Adsorbed layer on the triangular lattice, with V₁, V₂, V₃ and W

The infinite triangular lattice consists of the integer points (x, y), with metric R² = x² + xy + y². Each site has an occupation n = 0 or 1, and H = Σ V nᵢnⱼ + Σ W nᵢnⱼnₖ, counting each pair once, with couplings labelled by symmetry class. The particles model adatoms on the fcc hollow sites of a (111) face, ignoring any lower symmetry of the substrate. W acts on every image of the straight row (0,0), (1,0), (2,0) (3 per site).

class | R² | example | pairs per site
1 | 1 | (0,0) to (1,0) | 3
2 | 3 | (0,0) to (1,1) | 3
3 | 4 | (0,0) to (2,0) | 3

Bound the least energy per site E₀ at each coverage θ from 0 to 1/2, for (V₁, V₂, V₃, W) = (20, 4, 2, 1) and (12, 4, 1, 1).

With spatial averages θ = ⟨n⟩, P = ⟨nᵢnⱼ⟩ and T = ⟨nᵢnⱼnₖ⟩, the energy per site is E = 3V₁P₁ + 3V₂P₂ + 3V₃P₃ + 3WT. An inequality that holds in every state of a small cluster can be averaged over all the cluster's symmetry images. That makes it a linear constraint on these moments in any configuration, periodic or not. Below, a, b, c, … are the values on a cluster's sites, in order, and brackets give the classes of their pairs. Coexisting domains of two structures attain the chord between their points (θ, E). Kanamori's method proves a chord to be E₀ by writing E minus the chord as a sum of nonnegative terms.

For (20, 4, 2, 1), E = 60P₁ + 12P₂ + 6P₃ + 3T. A search of periodic cells suggests these structures, with moments (θ, P₁, P₂, P₃, T):
I: the empty lattice; (0, 0, 0, 0, 0); E = 0
II: particles only where 2x − y ≡ 0 mod 7 (7-site √7×√7 cell); (1/7, 0, 0, 0, 0); E = 0
III: particles only at (0,0), with periods (2,0), (0,2) (4-site 2×2 cell); (1/4, 0, 0, 1/4, 0); E = 3/2
IV: particles only where x − y ≡ 0 mod 3 (3-site √3×√3 cell); (1/3, 0, 1/3, 0, 0); E = 4
V: particles only where x − y ≡ 0, 2 mod 5 (5-site cell); (2/5, 1/15, 4/15, 2/15, 0); E = 8
VI: particles only where x − y ≡ 0, 1 mod 4 (4-site cell); (1/2, 1/6, 1/3, 1/6, 0); E = 15

Chord I–II is exact, as E = 60P₁ + 12P₂ + 6P₃ + 3T ≥ 0.
On the centred hexagon a (1,0), b (2,0), c (0,1), d (1,1), e (2,1), f (0,2), g (1,2) [ab, ac, ad, bd, be, cd, cf, de, df, dg, eg, fg in class 1; ae, af, bc, bg, cg, ef in 2; ag, bf, ce in 3], the integer N = a+b+c+d+e+f+g has ⟨N⟩ = 7θ and ⟨N²⟩ = 7θ + 24P₁ + 12P₂ + 6P₃, so (N−1)(N−2) ≥ 0 gives L₁ = 1 − 7θ + 12P₁ + 6P₂ + 3P₃ ≥ 0.
Chord II–III is exact, as E − (14θ − 2) = 2L₁ + 36P₁ + 3T ≥ 0.
On the 5-site cluster a (0,0), b (1,0), c (2,0), d (0,1), e (1,1) [ab, ad, bc, bd, be, ce, de in 1; ae, cd in 2; ac in 3], N = a+b+c+d+e has ⟨N⟩ = 5θ and ⟨N²⟩ = 5θ + 14P₁ + 4P₂ + 2P₃, so (N−1)(N−2) ≥ 0 gives L₂ = 1 − 5θ + 7P₁ + 2P₂ + P₃ ≥ 0.
Chord III–IV is exact, as E − (30θ − 6) = 6L₂ + 18P₁ + 3T ≥ 0.
On (0,0), (1,0), (0,1) [all pairs in class 1], (a+b+c−1)(a+b+c−2) ≥ 0 gives L₃ = 1 − 3θ + 3P₁ ≥ 0.
On the rhombus a (0,0), b (1,0), c (0,1), d (1,1) [ab, ac, bc, bd, cd in 1; ad in 2], N = a+b+c+d has ⟨N⟩ = 4θ and ⟨N²⟩ = 4θ + 10P₁ + 2P₂, so (N−1)(N−2) ≥ 0 gives L₄ = 1 − 4θ + 5P₁ + P₂ ≥ 0.
On a (0,0), b (1,0), c (2,0), d (0,1), e (1,1), f (0,2) [ab, ad, bc, bd, be, ce, de, df, ef in 1; ae, bf, cd in 2; ac, af, cf in 3], N = a+b+c+d+e+f has ⟨N⟩ = 6θ and ⟨N²⟩ = 6θ + 18P₁ + 6P₂ + 6P₃, so (N−2)(N−3) ≥ 0 gives L₅ = 1 − 4θ + 3P₁ + P₂ + P₃ ≥ 0.
Chord IV–V is exact, as E − (60θ − 16) = 4L₃ + 6L₄ + 6L₅ + 3T ≥ 0.
On the sites of L₁, N = a+b+c+2d+e+f+g has ⟨N⟩ = 8θ and ⟨N²⟩ = 10θ + 36P₁ + 12P₂ + 6P₃, so (N−3)(N−4) ≥ 0 gives L₆ = 6 − 23θ + 18P₁ + 6P₂ + 3P₃ ≥ 0.
Chord V–VI is exact, as E − (70θ − 20) = 8L₃ + 2L₆ + 3T ≥ 0.

So at chemical potential μ the ground state has θ = 1/7 for 0 < μ < 14, θ = 1/4 for 14 < μ < 30, θ = 1/3 for 30 < μ < 60 and θ = 2/5 for 60 < μ < 70. A linear program at fixed θ also bounds E₀, starting from the range that the one-site moment leaves each term alone (Fréchet's inequalities). The table gives its bound at the θ of II, III, IV, V and VI as larger clusters are admitted, and the worst gap there, relative to the 39/8 by which VI beats a random arrangement with the same θ, which has E = 159/8.

θ | 1/7 | 1/4 | 1/3 | 2/5 | 1/2 | gap
each term alone (Fréchet) | 0 | 0 | 0 | 0 | 0 | 308%
plus L on ≤ 3 sites | 0 | 0 | 0 | 4 | 10 | 103%
plus L on ≤ 4 sites | 0 | 0 | 4 | 36/5 | 12 | 62%
plus L on ≤ 5 sites | 0 | 3/2 | 4 | 36/5 | 12 | 62%
plus L on ≤ 6 sites | 0 | 3/2 | 4 | 8 | 14 | 21%
plus L on ≤ 7 sites | 0 | 3/2 | 4 | 8 | 15 | 0

For (12, 4, 1, 1), E = 36P₁ + 12P₂ + 3P₃ + 3T. The candidates are:
I: θ = 0, E = 0
II: θ = 1/7, E = 0
III: θ = 1/4, E = 3/4
VII: particles only where 2x − y ≡ 0, 2 mod 6 (6-site cell); (1/3, 1/18, 1/18, 2/9, 0); E = 10/3
VIII: particles only where 4x − y ≡ 0, 2, 4, 7 mod 10 (10-site cell); (2/5, 1/10, 1/10, 4/15, 1/15); E = 29/5
IX: particles only where y ≡ 0 mod 2 (2-site cell); (1/2, 1/6, 1/6, 1/2, 1/6); E = 10

Chord I–II is exact, as E = 36P₁ + 12P₂ + 3P₃ + 3T ≥ 0.
Chord II–III is exact, as E − (7θ − 1) = L₁ + 24P₁ + 6P₂ + 3T ≥ 0.
On the centred triangle a (1,−1), b (−1,0), c (0,0), d (0,1) [ac, bc, cd in 1; ab, ad, bd in 2], N = a+b+c+d has ⟨N⟩ = 4θ and ⟨N²⟩ = 4θ + 6P₁ + 6P₂, so (N−1)(N−2) ≥ 0 gives L₇ = 1 − 4θ + 3P₁ + 3P₂ ≥ 0.
On the sites of L₁, N = a+b+c+2d+e+f+g has ⟨N⟩ = 8θ and ⟨N²⟩ = 10θ + 36P₁ + 12P₂ + 6P₃, so (N−2)(N−3) ≥ 0 gives L₈ = 1 − 5θ + 6P₁ + 2P₂ + P₃ ≥ 0.
Chord III–VII is exact, as E − (31θ − 7) = 3L₄ + L₇ + 3L₈ + 3T ≥ 0.
On the sites of L₁, N = a+b+c+d+e+f+g has ⟨N⟩ = 7θ and ⟨N²⟩ = 7θ + 24P₁ + 12P₂ + 6P₃, so (N−2)(N−3) ≥ 0 gives L₉ = 3 − 14θ + 12P₁ + 6P₂ + 3P₃ ≥ 0.
On the centred hexagon a (1,0), b (2,0), c (0,1), d (1,1), e (2,1), f (0,2), g (1,2), add these lines, whose means follow the arrows:
  −3(a + b + c + e + f + g) − 5d → −23θ
  2(ab + ac + ad + bd + be + cd + cf + de + df + dg + eg + fg) → 24P₁
  ae + af + bc + bg + cg + ef → 6P₂
  adg + bdf + cde → 3T
Over 2⁷ states the least sum is −6, so L₁₀ = 6 − 23θ + 24P₁ + 6P₂ + 3T ≥ 0.
Chord VII–VIII is exact, as E − (37θ − 9) = L₉ + L₁₀ ≥ 0.
On the sites of L₁₀, add:
  −2(a + b + c + e + f + g) − 3d → −15θ
  ab + ac + ad + bd + be + cd + cf + de + df + dg + eg + fg → 12P₁
  ae + af + bc + bg + cg + ef → 6P₂
  adg + bdf + cde → 3T
Over 2⁷ states the least sum is −4, so L₁₁ = 4 − 15θ + 12P₁ + 6P₂ + 3T ≥ 0.
Chord VIII–IX is exact, as E − (42θ − 11) = L₆ + (1/2)L₁₀ + (1/2)L₁₁ ≥ 0.
So θ = 1/7 for 0 < μ < 7, θ = 1/4 for 7 < μ < 31, θ = 1/3 for 31 < μ < 37 and θ = 2/5 for 37 < μ < 42. At θ = 1/2 the linear program's bound, with Fréchet's inequalities always kept, drops from 10 to 19/2 without L₆ and 59/6 without L₁₁. No other single L matters there.

The searches whose results were kept took 0.3 s.